Free energy of the spin-½ compass–Heisenberg model on the simple cubic lattice at T = 20

The infinite simple cubic lattice has a site at each integer (x,y,z). Sites that differ by (1,0,0) share a bond of type 1, that differ by (0,1,0) share a bond of type 2, and those that differ by (0,0,1) share a bond of type 3. Each site has Pauli matrices X, Y, Z, and H is the sum of 5 XᵢXⱼ + YᵢYⱼ + ZᵢZⱼ over bonds of type 1, XᵢXⱼ + 5 YᵢYⱼ + ZᵢZⱼ over bonds of type 2 and XᵢXⱼ + YᵢYⱼ + 5 ZᵢZⱼ over bonds of type 3. Bound f = −T ln tr e^(−H/T) per site.

Bounds are rounded outwards (lower ones down, upper ones up). Gaps and their scale Δ come from the printed numbers, and Δ is rounded up.

Cover the lattice with copies of a tile of N sites. The product of their Gibbs states gives Nf ≤ −T ln tr e^(−H_tile/T) + ⟨cut bonds⟩ (Gibbs–Bogoliubov). For a lower bound, put bonds related by H's symmetries in one class, and divide each coupling in the tile by the share of its class that the tiles keep. H is then the mean of that tiling's symmetric images, and as f is concave in H, Nf is at least the scaled tile's free energy.

The tile 1 = (0,0,0), 2 = (0,0,1), repeated by (1,0,0), (0,1,0) and (0,0,2), has these levels, with Sᶻ = ΣZᵢ/2.
Sᶻ = 0: on ↑↓, ↓↑, [−5, 2; 2, −5] gives −7, −3
Sᶻ = ±1: 5
The trace is e^(0.35) + e^(0.15) + 2e^(−1/4) ≈ 4.1385, and the cut bonds average zero, so f ≤ −14.2033. Scaling 1–2 by 6 makes the trace e^(21/10) + e^(9/10) + 2e^(−3/2) ≈ 11.07203, so f ≥ −24.0443.

The tile 1 = (0,0,−1), 2 = (0,0,0), 3 = (0,0,1), repeated by (1,0,0), (0,1,0) and (0,0,3), has these levels.
Sᶻ = ±1/2: on ↑↑↓, ↑↓↑, ↓↑↑, [0, 2, 0; 2, −10, 2; 0, 2, 0] gives −5 − √33, 0, −5 + √33
Sᶻ = ±3/2: 10
The trace is 2e^(0.53723) + 2 + 2e^(−0.0372) + 2e^(−1/2) ≈ 8.5625, so f ≤ −14.3159. Scaling 1–2, 2–3 by 9/2 makes the trace 2e^(2.417527) + 2 + 2e^(−0.16753) + 2e^(−9/4) ≈ 26.3385, so f ≥ −21.8069.

The tile 1 = (0,−1,−1), 2 = (0,0,−1), 3 = (0,−1,0), 4 = (0,0,0), repeated by (1,0,0), (0,2,0) and (0,0,2), has these levels.
even number of ↓: −2 − 2√73, −12, 2 − 2√33, −8, 8, 12, 2 + 2√33, −2 + 2√73
odd number of ↓: −12, −8, −4, 0 (×2), 4, 8, 12
The trace is e^(0.95) + 2e^(3/5) + e^(0.47) + 2e^(2/5) + e^(1/5) + … ≈ 18.2903, so f ≤ −14.5318. Scaling 1–2, 1–3, 2–4, 3–4 by 3 makes the trace e^(2.86) + 2e^(9/5) + e^(1.42) + 2e^(6/5) + e^(3/5) + … ≈ 45.948, so f ≥ −19.1376.

These are the bounds from the most compact tiles found, with times that leave out that search.
N | bonds kept | f ≥ | f ≤ | time
2 | 1 of 6 | −24.0443 | −14.2033 | 0.01 s
3 | 2 of 9 | −21.8069 | −14.3159 | 0.01 s
4 | 4 of 12 | −19.1376 | −14.5318 | 0.01 s
6 | 7 of 18 | −18.4785 | −14.6407 | 0.02 s
7 | 9 of 21 | −17.9895 | −14.7126 | 0.03 s
8 | 12 of 24 | −17.4743 | −14.8496 | 0.05 s

Now order the sites by z, then y, then x. Give each a shield, a few earlier sites, and let h be its bonds to earlier sites. By strong subadditivity, f is at least the mean over sites of ⟨h⟩ − T[S(site and shield) − S(shield)]. Each term alone is at least −T ln λmax(R), where R is e^(−h/T) traced over the site.
(0,0,0) has the earlier neighbours (−1,0,0), (0,−1,0), (0,0,−1), and R has eigenvalues 2.141 (×4), 2.280 (×4). Its shield then grows by (1,−1,0), (0,1,−1), (1,0,−1).
So −20 ln(2.280) gives f ≥ −16.49. The Markov entropy decomposition instead minimizes that mean over density matrices that agree wherever their images under H's symmetries overlap, with shields grown to k sites. Its gap to the best tiling's f ≤ −14.8496 is given relative to Δ = 2.00, the most that the best lower bound lets f lie below −T ln 2.
k | unknown averages | f ≥ | gap/Δ | time
3 | 8 | −16.2484 | 70% | 0.06 s
4 | 82 | −15.9245 | 54% | 0.3 s
5 | 393 | −15.8857 | 52% | 3 s
6 | 1387 | −15.8621 | 51% | 80 s

These are some uncertified averages in the density matrices that attain those bounds, with a dash where none of them holds the sites.
average | k = 3 | k = 4 | k = 6
⟨XX⟩ on (0,0,0), (1,0,0) | −0.247 | −0.241 | −0.232
⟨YY⟩ on (0,0,0), (1,0,0) | −0.164 | −0.087 | −0.072
⟨XX⟩ on (0,0,0), (1,−1,0) | 0.346 | 0.088 | 0.043
⟨XX⟩ on (−1,0,0), (1,−1,0) | – | −0.287 | −0.113
⟨XX⟩ on (0,−1,0), (0,0,−1) | 0.162 | 0.041 | 0.022
⟨XX⟩ on (0,0,−1), (1,−1,0) | – | −0.134 | −0.059

With translations as the only lattice symmetry, k = 4 gives −16.1238. For comparison, the high-temperature series −T ln 2 − (81/2)T⁻¹ − 15T⁻² + (5643/4)T⁻³ is no bound. It is set beside the bounds on f here.
T | k = 4 ≥ | tiles ≤ | series
80 | −55.962 | −55.705 | −55.958
40 | −28.749 | −28.230 | −28.726
20 | −15.925 | −14.849 | −15.749
10 | −10.981 | −8.737 | −9.721
5 | −10.252 | −6.362 | −0.880